Lower bounds from spin-reflection positivity for a 12-site piece of the triangular lattice in the attractive Hubbard model

The sites, with one orbital each, lie on a triangular grid:

           1
     2   3   4
   5       6   7   8
 9  10  11      12

The 17 nearest-neighbour bonds are 2–3–4, 6–7–8, 9–10–11, 1–3, 1–4, 2–5, 3–6, 4–6, 4–7, 5–9, 5–10, 6–11, 7–12 and 8–12. The Hamiltonian is H = −t Σ hᵢⱼ + U Σ nᵢ↑nᵢ↓, where hᵢⱼ = Σσ (c†ᵢσ cⱼσ + h.c.) hops along a bond. Here t = 1 and U = −6, so energies are in units of t.

E(N) is the lowest energy of this finite lattice model with N electrons. We certify E(14) and its even neighbours.

Bounds are rounded outwards (lower ones down, upper ones up), unless marked ≈. Differences and percentages come from the printed numbers, and errors marked < are rounded up.

Every multiplet of 14 electrons has a state with seven of each spin. Its amplitudes form a 792×792 matrix W, indexed by the up and down occupations a and b. H acts as L(W) = TW + WT + D∘W, where T is the one-body operator for seven spinless fermions, ∘ multiplies entries and D(a, b) = −6a·b. So D is minus a Gram matrix.

Replacing a Hermitian W by |W| can't raise that term and changes no other, so some lowest state has W₀ ⪰ 0 (Lieb). If W ≻ 0 and L(W) ⪰ eW, then E(14) tr(W₀W) = tr(W₀L(W)) ≥ e tr(W₀W). This matrix form of Barta's bound needs only 792×792 factorizations for 627,264 amplitudes. The one-electron levels are −3.2420, −2.2976, −1.8281, −1.0468, −0.3327, 0.1313, 0.8480, 1, 1.3138, 1.5189, 1.6947 and 2.2406. W = 1 has L(W) = 2T − 42, so the lowest seven give e ≈ 2×(−7.7679) − 42 = −57.5358. The best determinant found gives −46.31508 and a converged Lanczos vector −47.91315. Errors below are measured from the latter, as shares of the correlation energy between the two, 1.59807.

The matrix exp(−βT) is a number-projected BCS state, and multiplying its entries by exp(−gD), a Gutzwiller factor, keeps it positive. With tr W² = 1 and δ = 10⁻⁷ added to the diagonal, the largest e and the Rayleigh quotient bracket E(14) (a dash is below −100):

β | g = 0 | g = 0.05 | g = 0.1 | g = 0.2 | g = 0.3
0.15 | [−52.1, −45.9] | [−53.3, −45.1] | [−54.2, −44.5] | [−55.6, −43.4] | [−56.4, −42.8]
0.3 | [−53.4, −47.17] | [−50.3, −46.8] | [−51.7, −46.1] | [−53.9, −44.6] | [−55.4, −43.5]
0.4 | [−74, −47.10] | [−49.1, −47.29] | [−50.4, −46.8] | [−53.0, −45.2] | [−54.8, −43.9]
0.7 | [–, −45.6] | [−67, −47.19] | [−49.2, −47.59] | [−51.0, −46.4] | [−53.3, −44.8]
1.5 | [–, −43.0] | [−96, −45.6] | [−61, −47.12] | [−51.5, −47.24] | [−52.2, −45.7]
3 | [–, −41.7] | [–, −44.5] | [−71, −46.3] | [−61, −47.07] | [−60, −45.8]

The best lower bound here, at β = 0.4 and g = 0.05, errs by 74%, and the best upper bound, at β = 0.7 and g = 0.1, by 20%. Lanczos vectors grown from W = 1 needn't be positive, so δ is tuned for their lower bounds.

steps | least eigenvalue of W | δ | E(14) ≥ | error | E(14) ≤ | error
4 | −0.01 | 0.03 | −50.44 | 158% | −47.201 | 45%
8 | −0.008 | 0.03 | −50.23 | 145% | −47.736 | 11%
12 | −0.005 | 0.03 | −51.87 | 248% | −47.869 | 2.8%
16 | −2×10⁻⁴ | 0.003 | −49.81 | 119% | −47.898 | 0.95%
24 | −3×10⁻⁴ | 0.003 | −50.20 | 143% | −47.9084 | 0.30%
32 | −6×10⁻⁵ | 0.001 | −48.69 | 49% | −47.91265 | 0.031%
48 | 3×10⁻⁵ | 3×10⁻⁵ | −48.03 | 7.3% | −47.91315 | <0.0007%

After 146 Lanczos steps, W's eigenvalues begin 0.500, 0.318, 0.211, 0.189 and 0.187. With δ = 10⁻⁹ it proves −47.91317 ≤ E(14) ≤ −47.91315, in 7.7 s. Other sectors go the same way.

N | size of W | free electrons | E(N) ≥ | E(N) ≤ | E(N) − E(N − 2)
8 | 495 | −16.8290 | −30.4713 | −30.4712 | –
10 | 792 | −17.4944 | −36.7129 | −36.7128 | [−6.2417, −6.2415]
12 | 924 | −17.2318 | −42.5523 | −42.5522 | [−5.8395, −5.8393]
14 | 792 | −15.5358 | −47.9132 | −47.9131 | [−5.3610, −5.3608]
16 | 495 | −13.5358 | −53.1312 | −53.1311 | [−5.2181, −5.2179]
18 | 220 | −10.9082 | −58.1701 | −58.1700 | [−5.0390, −5.0388]

So at N = 14 the next pair costs 0.1427 to 0.1431 more than the last, against 0.3040 for free electrons.